Ising model on the half-garnet lattice, with J₁, W and h

The infinite half-garnet lattice has sites (3,0,−2), (2,1,0), (−2,3,0), (0,2,1), (1,0,2), (0,−2,3), repeated with periods (4,4,4), (4,−4,4) and (−4,4,4), with metric R² = x² + y² + z². Each site has a spin σ = ±1, and H = Σ J σᵢσⱼ + Σ W σᵢσⱼσₖ − Σ h σᵢ, counting each pair once, with couplings labelled by symmetry class. W acts on every image of the triangle (2,1,0), (−2,3,0), (0,2,1) (2 per site).

class | R² | example | pairs per site
1 | 6 | (2,1,0) to (0,2,1) | 2

Bound the ground-state energy per site, E₀, for (J₁, W, h) = (3, −1, 3) and (3, 1, 1).

With spatial averages M = ⟨σ⟩, C = ⟨σᵢσⱼ⟩ and T = ⟨σᵢσⱼσₖ⟩, the energy per site is E = 2J₁C₁ + 2WT − hM. An inequality that holds in every state of a small cluster can be averaged over all the cluster's symmetry images. That makes it a linear constraint on these moments in any configuration, periodic or not. Below, a, b, c, … are the values on a cluster's sites, in order, and brackets give the classes of their pairs. Each step adds a constraint that the last optimum violates, and minimizes E again. The steps were picked from a wider search, with the final certificate known.

For (3, −1, 3), E = −3M + 6C₁ − 2T. Term by term, E ≥ −11 at the moments (M, C₁, T) = (1, −1, 1).
On the pair a (2,1,0), b (0,2,1) [in class 1], L₁ = ⟨(1−a)(1−b)⟩ = 1 − 2M + C₁ ≥ 0. It was −2 at the last optimum; now linear programming gives E ≥ −8 at (0, −1, 1).
On the equilateral triangle a (2,1,0), b (0,2,1), c (1,0,2) [all pairs in class 1], ⟨(a+b+c)²⟩ = 3 + 6C₁ ≥ 1, as the sum is odd, so L₂ = 1 + 3C₁ ≥ 0. It was −2; now E ≥ −5 at (1/3, −1/3, 1).
On (2,1,0), (−2,3,0), (0,2,1), add these lines, whose means follow the arrows:
  −(a + b) → −2M
  ac + bc → 2C₁
  −2abc → −2T
Over 2³ states the least sum is −2, so L₃ = 1 − M + C₁ − T ≥ 0. It was −2/3; now E ≥ −11/3 at (1/3, −1/3, 1/3).
The certificate is E + 11/3 = (1/2)L₁ + (7/6)L₂ + 2L₃, in which no term is negative. From above, a search of periodic cells suggests σ = −1 only where x ≡ 1 mod 2 (6-site cell). Per cell 8 of 12 pairs are antiparallel, which matches the optimum, so E₀ = −11/3.
Relative to the ordering energy (a uniformly random configuration’s energy minus this one’s), 11/3, the gap went 200%, 118%, 36%, 0, and dropping one constraint reopens it to 18% (L₁), 64% (L₂) or 36% (L₃). For general couplings the multipliers are (2W + h)/2 on L₁, (4J₁ + 2W − h)/6 on L₂ and −2W on L₃. Varying h alone, the proof holds for 2 ≤ h ≤ 10. Above 10 the structure is beaten by σ = +1 everywhere, with moments (1, 1, 1).

For (3, 1, 1), E = −M + 6C₁ + 2T. With L₁ to L₃, E ≥ −13/3 at (1/3, −1/3, −1).
On a (−4,2,−1), b (−6,1,0), c (2,1,0), d (−2,3,0), e (−8,2,1), f (0,2,1), g (−7,0,2), k (1,0,2), l (−8,−2,3), m (0,−2,3), o (−2,−3,4), p (−6,−1,4), r (2,−1,4), s (−4,−2,5), add:
  −(a + d + o + s) → −4M
  3(bg + ck + eg + fk + gl + gp + km + kr) + be + cf + lp + mr − (ab + df + mo + ps) → 24C₁
  bp + cr + el + fm − (ae + cd + ls + or) → 0, in a further class 2, with R² = 20
  2(bl + cm + ep + fr) − 2(ag + dk + gs + ko) → 0, in a further class 3, with R² = 22
  3(bgp + fkm) + 2(abd + adf + mos + ops) + abe + cdf + ckr + egl + lps + mor → 20T
Over 2¹⁴ states the least sum is −24, so L₄ = 6 − M + 6C₁ + 5T ≥ 0. It was −4/3; now E ≥ −19/5 at (1/3, −1/3, −11/15).
The certificate is E + 19/5 = (3/10)L₁ + (11/10)L₂ + (2/5)L₄. Take σ = −1 only at (1,0,−6), (0,6,−5), (6,5,−4), (4,−2,−3), (−3,4,−2), (3,8,−2), (4,2,−1), (−2,−5,0), (6,−5,0), (−6,1,0), (2,1,0), (10,1,0), (0,2,1), (−9,4,2), (7,4,2), (1,8,2), (0,−2,3), (−6,−1,4), (−2,5,4), (4,6,5), (−3,−4,6), (3,0,6), (−4,2,7), (0,2,9), (2,−1,12), with periods (8,8,8), (8,−8,8), (−8,0,16) (72-site cell). Per cell 96 of 144 pairs are antiparallel, and the moments are (11/36, −1/3, −25/36), so −19/5 ≤ E₀ ≤ −133/36. The gap, (3/10)·(1/18) + (2/5)·(2/9) = 19/180, comes from L₁ = 1/18 and L₄ = 2/9. The search did not close it.
Relative to the ordering energy, 133/36, the gap went 17%, 2.9%, and dropping one constraint widens it to 14% (L₁), 62% (L₂) or 17% (L₄). The simpler choice of σ = −1 only at (0,−2,−5), (3,0,−2), (−3,4,−2), (−6,1,0), (6,3,0), (0,2,1), (2,−1,4), (−2,5,4), with periods (0,8,0), (8,0,8), (8,0,−8) (24-site cell) has moments (1/3, −1/3, −2/3), so the certificate's nonzero term is L₄ = 1/3, and it lies (2/5)·(1/3) = 2/15 above the lower bound.

The searches whose results were kept took 2 s.